A Landau-level droplet of six spin-polarized fermions at L = 39 with Gaussian repulsion: bounds from smaller clusters

Six spin-polarized fermions in the plane are restricted to one Landau level, with orbitals of angular momentum 0, 1, 2, … and total angular momentum L = 39, which leaves 532 states. A pair of relative angular momentum m (odd) has the energy V_m = (1/2)^m, as for a Gaussian potential in the lowest level. Bound the least interaction energy E.

Bounds are rounded outwards (lower ones down, upper ones up), the certificate's constant down, and the first term of each S(x) up. Gaps come from the printed numbers.

The energy is Σ V_m n_m, where n_m ≥ 0 is the mean number of pairs with that m, so conditions on the n_m bound it from below. The m of the 15 pairs sum to 6/2 times the part of L that isn't in the centre of mass, so Σ m n_m ≤ 6·39/2 = 117, a mean m ≤ 39/5. The optimum, on the convex hull of V_m, is n₇ = 9 and n₉ = 6, with V₇ = 1/128 and V₉ = 1/512, so E ≥ 9·(1/128) + 6·(1/512) → 0.08.

The guiding-centre structure factor at wave number √x is a mean square. Averaged over directions, that says S(x) = 3 exp(x/2) + Σ n_m L_m(x) ≥ 0, with Laguerre's L_m. With the first term rounded up, that optimum has S(0.4) ≈ 3.67 + 9·(−0.458) + 6·(−0.492) ≈ −3.4. Imposing it at 19 points up to x = 5 gives 0.52, at n₃ ≈ 2.03, n₅ ≈ 8.69, n₁₅ ≈ 2.64 and n₁₇ ≈ 1.64 (rounded afterwards). The rounded certificate is V_m ≥ 0.2097 − 0.015 m + 0.17 L_m(0.5) + 0.052 L_m(0.6) for m = 1, 3, …, 39, so E ≥ 15·0.2097 − 0.015·117 − 0.17·3.86 − 0.052·4.05 ≥ 0.52.

Clusters give another bound. Let e_k(M) be the least energy of k particles with angular momentum M. Any k of the six have the same energy per pair as the whole, and a mean internal M ≤ 39(k − 1)/5, so the lower convex hull of e_k over all M ≤ 39 bounds that energy. Only M near the mean are listed, but the hull also takes in the others, bounded by diagonalization or by the hull for k − 1.
k = 3, mean M ≤ 78/5: for M = 11 to 20, e₃ ≥ 0.2111, 0.0885, 0.0885, 0.0885, 0.0354, 0.0354, 0.0354, 0.0145, 0.0145, 0.0145. The hull rests on M = 15 and 18, so E ≥ (15/3)·[(4/5)·0.0354 + (1/5)·0.0145] ≥ 0.15.
k = 4, mean M ≤ 117/5: for M = 19 to 28, e₄ ≥ 0.3196, 0.3109, 0.2966, 0.1796, 0.1796, 0.1768, 0.1768, 0.0975, 0.0975, 0.0971. The hull rests on M = 22 and 26, so E ≥ (15/6)·[(13/20)·0.1796 + (7/20)·0.0975] ≥ 0.37.
k = 5, mean M ≤ 156/5: for M = 27 to 36, e₅ ≥ 0.719, 0.7013, 0.6647, 0.4451, 0.4451, 0.4282, 0.4114, 0.3599, 0.3035, 0.3035. The hull rests on M = 30 and 35, so E ≥ (15/10)·[(19/25)·0.4451 + (6/25)·0.3035] ≥ 0.61.

From above, the best single configuration, in the orbitals 0, 1, 8, 9, 10, 11, has n₁, n₃, …, n₁₅ ≈ 1.90, 3.00, 2.59, 2.43, 1.31, 0.58, 0.53, 0.59 and, from all its unrounded n_m, E ≤ 1.43. Diagonalization gives 0.43, 4.65, 2.23, 1.50, 1.47, 1.39, 1.16, 0.88 and E ≤ 0.89.
bound | largest matrix | E ≥ | gap/0.89 | time
pairs | 1 | 0.08 | 91% | –
pairs and S(x) | 1 | 0.52 | 42% | 10 ms
k = 3 | 33 | 0.15 | 83% | 20 ms
k = 4 | 206 | 0.37 | 58% | 70 ms
k = 5 | 603 | 0.61 | 31% | 0.3 s

For L = 36 to 41, the best of these methods, rerun at each L, put E in [0.77, 1.11], [0.70, 1.11], [0.65, 1.09], [0.61, 0.89], [0.58, 0.83], [0.54, 0.83].